Inner projections for two electrons on a ring, with truncated Coulomb repulsion

Two spin-polarized electrons on a ring have H = ½(p₁² + p₂²) + V, with V = 1/(1 + r) along the chord r, for unit radius. E is the lowest level with total angular momentum 1.

Bounds are rounded outwards (lower ones down, upper ones up). Gaps come from the printed numbers.

Write the state as f(r) times the free state with momenta 0 and 1. On f, H = 1/2 + K + V, and means ⟨…⟩ have the weight r²/(4 − r²)^(1/2) on [0, 2]. Here Krᵏ = ¼k(k + 2) rᵏ − k(k + 1) rᵏ⁻², so Kr² = −6 + 2r² and Kr³ = −12r + (15/4)r³. Its levels are 0, 2, 6, … ⟨Krᵏ⟩ = 0 and ⟨r⟩ = μ = (16/3)/π ≈ 1.697653 give ⟨r²⟩ = 3, ⟨r³⟩ = (16/5)μ, ⟨r⁴⟩ = 10, ⟨r⁵⟩ = (384/35)μ, ⟨r⁶⟩ = 35 and ⟨r⁷⟩ = (4096/105)μ.

Schwarz's inequality gives V ≥ |g⟩⟨g|/⟨g²/V⟩ for any g. Choosing g = (K − ε)f makes this weaker repulsion solvable: it lifts as many of K's levels above ε as the quadratic form G = ⟨fg⟩ + ⟨g²/V⟩ has negative directions. Try f = 1, with Kf = 0 and 1/V = 1 + r:
⟨(1 + r)f²⟩ = ⟨1 + r⟩ = 1 + μ.
So G ≈ 2.6977ε² − ε, negative from 0 to 0.371. Hence E − 1/2 ≥ 0.370.

At ε = 0.376, one level must be lifted:
f = 1 + 0.061r² − 0.013r³
g = −0.742 + 0.156r + 0.099064r² − 0.043862r³
⟨fg⟩ ≈ ⟨−0.742 + 0.156r + 0.053802r² − 0.0247r³ + 0.0040149r⁴ − 0.00396341r⁵ + 0.000570206r⁶⟩ ≈ −0.46366
⟨g²/V⟩ ≈ ⟨0.550564 + 0.31906r − 0.354179r² − 0.0266758r³ + 0.0921279r⁴ − 0.0125616r⁵ − 0.00676642r⁶ + 0.00192388r⁷⟩ ≈ 0.46266.
G ≈ −0.00100 < 0, so E − 1/2 ≥ 0.376. Bazley's projection on 1, 2, 4, 8 and 16 of K's eigenfunctions gives 0.3706, 0.37618, 0.376829, 0.3768752 and 0.376877343.

Building f from the first n of 1, r², r³, …, with Rayleigh–Ritz in the same, encloses E − 1/2. Gaps are relative to V's shift of this level, about 0.377.
n | lower | upper | gap | time
2 | 0.37618 | 0.37694 | 0.20% | 10 ms
3 | 0.376813 | 0.376880 | 0.018% | 10 ms
4 | 0.3768718 | 0.3768776 | 0.0015% | 10 ms
6 | 0.376877378 | 0.376877416 | 1.0×10⁻⁵% | 20 ms
So 0.876877378 ≤ E ≤ 0.876877416.